Choosing moments to bound the energy of a 12-site piece of the triangular lattice in the extended Hubbard model

The sites, with one orbital each, lie on a triangular grid:

   1           2
 3   4   5   6   7
   8   9      10
    11  12

The 19 nearest-neighbour bonds are 3–4–5–6–7, 8–9, 11–12, 1–3, 1–4, 2–6, 2–7, 3–8, 4–8, 4–9, 5–9, 6–10, 7–10, 8–11, 9–11 and 9–12. The Hamiltonian is H = −t Σ hᵢⱼ + U Σ nᵢ↑nᵢ↓ + V Σ (nᵢ − 1)(nⱼ − 1), where hᵢⱼ = Σσ (c†ᵢσ cⱼσ + h.c.) hops along a bond. Here t = 1, U = 8 and V = 2 on the bonds, so energies are in units of t.

E₀ is the lowest energy of this finite lattice model with eight electrons. Which of 11 families of constraints raise a lower bound on it most?

Bounds are rounded outwards (lower ones down, upper ones up), and in the table of candidates, shares between 1.5% and 2% are rounded down. Unless stated otherwise, gaps and percentages come from the printed numbers.

The one-electron levels are −3.635, −2.656, −1.732, −0.763, 0 (twice), 0.792, 1, 1.380, 1.732, 1.740 and 2.142, so eight free electrons close a shell below a gap of 0.763, at a total of −17.57. With the interaction, the best determinant found, with Sᶻ = 1, gives E₀ ≤ −8.7549, and a Lanczos vector of spin 1 over 245,025 determinants gives E₀ ≤ −10.7277. Their difference, 1.9728, serves as the correlation energy.

A ground state makes the matrix ⟨A†B⟩ positive semidefinite for A, B in any list of operators, and has ⟨A†(Σnᵢ − 8)⟩ = 0, so the least ⟨H⟩ under these conditions is a lower bound. The first list has 1, cᵢσ, nᵢ, nᵢ↑nᵢ↓, cᵢ↑cᵢ↓, the spins Sᵢ and their adjoints. Averaging over spin rotations and the four permutations of the sites that preserve H leaves 257 unknown moments, and the bound is −18.6287. No state has the optimal moments found. They make site 4 empty, single and double with probabilities p₀ = 0.132, p₁ = 0.868 and p₂ = 0.000, for which Cauchy–Schwarz limits √(⟨h₁₄⟩² + ⟨h₃₄⟩² + ⟨h₄₅⟩² + ⟨h₄₈⟩² + ⟨h₄₉⟩²) to √(8p₁)(√p₀ + √p₂) = 0.96, yet they have √(0.890² + 0.898² + 1.000² + 0.539² + 0.721²) = 1.85.

At site 3 the equations of motion are
  [c₃↑, H] = −c₁↑ − c₄↑ − c₈↑ + 8n₃↓c₃↑ + φc₃↑,
  [n₃↓c₃↑, H] = 8n₃↓c₃↑ + φn₃↓c₃↑ − (n₃↓c₁↑ − S⁻₃c₁↓ + c†₁↓c₃↑c₃↓) − (n₃↓c₄↑ − S⁻₃c₄↓ + c†₄↓c₃↑c₃↓) − (n₃↓c₈↑ − S⁻₃c₈↓ + c†₈↓c₃↑c₃↓),
where φ = 2(n₁ − 1) + 2(n₄ − 1) + 2(n₈ − 1) is the potential of the other sites.
They suggest some of these 11 candidates, each taken together with adjoints, spin-rotated images and i ↔ j:
- Hubbard operators: nᵢ↓cᵢ↑ on the 12 sites
- singlet pairs: cᵢ↑cⱼ↓ − cᵢ↓cⱼ↑ on the 19 bonds
- triplet pairs: cᵢ↑cⱼ↑ on the 19 bonds
- spin-dressed electrons: Sᶻᵢcⱼ↑ + S⁻ᵢcⱼ↓ on the 19 bonds
- charge-dressed electrons: nᵢcⱼ↑ on the 19 bonds
- spin twists: Sᵢ×Sⱼ on the 19 bonds
- assisted hops: Σσ (nᵢ,−σ − ½)c†ᵢσ cⱼσ on the 19 bonds
- distant spin dressings: Sᶻᵢcₖ↑ + S⁻ᵢcₖ↓ on the 18 pairs i, k two bonds apart
- distant charge dressings: nᵢcₖ↑ on the 18 pairs i, k two bonds apart
- two-site density matrices: ρ ⪰ 0 on the 19 bonds
- three-site density matrices: ρ ⪰ 0 on the 32 connected triples

Each round tries every candidate left. The table gives the share of the remaining gap that it closes, and the best is kept. A row ends when its family is kept, and too large means over 3500 moments. Nothing tried in round 6 reaches 2%, so we stop there. Figures for sets whose bounds aren't printed use unrounded values.

candidate | round 1 | round 2 | round 3 | round 4 | round 5 | round 6
Hubbard operators | 39% | 29%
singlet pairs | 13% | 7% | 1.7% | 0.3% | <0.1% | <0.1%
triplet pairs | 0% | 5% | 0.5% | 0.2% | 0% | 0%
spin-dressed electrons | 0% | 22% | 17% | 35%
charge-dressed electrons | 27% | 16% | 39%
spin twists | 0% | 0.1% | 0.1% | 1% | 0% | 0%
assisted hops | 37% | 25% | 21% | 9% | 3%
distant spin dressings | 0% | 4% | 7% | 10% | too large | too large
distant charge dressings | 14% | 3% | 21% | 16% | too large | too large
two-site density matrices | 22% | 0% | 0% | 0% | 0% | 0%
three-site density matrices | 53%

round | added | moments | largest block | seconds for the kept set | E₀ ≥ | gap/correlation energy
1 | three-site density matrices | 1482 | 16 | 2.4 | −14.4412 | 188%
2 | Hubbard operators | 1520 | 16 | 2.6 | −13.3729 | 134%
3 | charge-dressed electrons | 1903 | 37 | 4.9 | −12.3324 | 81%
4 | spin-dressed electrons | 2668 | 58 | 11 | −11.7749 | 53%
5 | assisted hops | 3252 | 58 | 16 | −11.7484 | 52%

The spin-dressed electrons work together with the three-site density matrices: they raise the bound by under 0.001 in round 1, but by 0.808 in round 2. Once the three-site density matrices are in, the gain from two-site density matrices falls from 1.742 to under 0.001. Leaving one family out of the final set multiplies its gap by 1.28 (three-site density matrices), 1.56 (Hubbard operators), 1.65 (charge-dressed electrons), 1.43 (spin-dressed electrons) and 1.03 (assisted hops).

Here are some uncertified moments of the optima found, beside the symmetry-averaged trial state's.

moment | round 1 | round 2 | round 5 | trial state
⟨n₁⟩ | 0.569 | 0.562 | 0.548 | 0.708
⟨n₂⟩ | 0.473 | 0.496 | 0.523 | 0.325
⟨n₃⟩ | 0.699 | 0.697 | 0.682 | 0.624
⟨n₄⟩ | 0.815 | 0.799 | 0.814 | 0.775
⟨n₅⟩ | 0.624 | 0.669 | 0.691 | 0.736
⟨n₆⟩ | 0.841 | 0.815 | 0.796 | 0.797
⟨n₇⟩ | 0.754 | 0.721 | 0.689 | 0.726
⟨n₁↑n₁↓⟩ | 0.010 | 0.016 | 0.013 | 0.024
⟨n₂↑n₂↓⟩ | 0.006 | 0.011 | 0.010 | 0.005
⟨n₃↑n₃↓⟩ | 0.030 | 0.039 | 0.037 | 0.029
⟨n₄↑n₄↓⟩ | 0.063 | 0.087 | 0.084 | 0.068
⟨n₅↑n₅↓⟩ | 0.010 | 0.021 | 0.021 | 0.015
⟨n₆↑n₆↓⟩ | 0.079 | 0.094 | 0.076 | 0.079
⟨n₇↑n₇↓⟩ | 0.035 | 0.042 | 0.041 | 0.047
⟨h₁₃⟩ | 0.934 | 0.920 | 0.916 | 0.941
⟨h₁₄⟩ | 0.936 | 0.935 | 0.889 | 0.923
⟨h₂₆⟩ | 0.921 | 0.879 | 0.788 | 0.790
⟨h₂₇⟩ | 0.869 | 0.854 | 0.849 | 0.876
⟨h₃₄⟩ | 0.949 | 0.854 | 0.848 | 1.071
⟨h₃₈⟩ | 0.757 | 0.824 | 0.758 | 0.509
⟨h₄₅⟩ | 0.783 | 0.800 | 0.733 | 0.541
⟨S₁·S₃⟩ | −0.165 | −0.132 | −0.120 | −0.150
⟨S₁·S₄⟩ | −0.152 | −0.131 | −0.142 | −0.179
⟨S₂·S₆⟩ | −0.133 | −0.133 | −0.107 | −0.071
⟨S₂·S₇⟩ | −0.145 | −0.114 | −0.097 | −0.097
⟨S₃·S₄⟩ | −0.203 | −0.183 | −0.147 | −0.209
⟨S₃·S₈⟩ | −0.097 | −0.100 | −0.098 | −0.050

With the multipliers checked in interval arithmetic, the families kept give −11.7484 ≤ E₀ ≤ −10.7277. For other values of V, here is the bracket with the first list and Hubbard operators, and the share of it that one more family closes.

V | 0 | 1 | 4 | 8
E₀ ≤ | −12.018 | −11.114 | −14.630 | −36.739
E₀ ≥ | −13.639 | −14.345 | −21.125 | −46.717
singlet pairs | 0% | 2% | 1% | 6%
triplet pairs | 0% | 0% | 0% | 3%
spin-dressed electrons | 61% | 28% | 5% | 7%
charge-dressed electrons | 27% | 52% | 67% | 73%
spin twists | 0% | 0% | 0% | 0%
assisted hops | 11% | 31% | 16% | 11%
distant spin dressings | 47% | 18% | 2% | 1%
distant charge dressings | 14% | 42% | 57% | 36%
two-site density matrices | 6% | 19% | 18% | 37%
three-site density matrices | 40% | 46% | 55% | 83%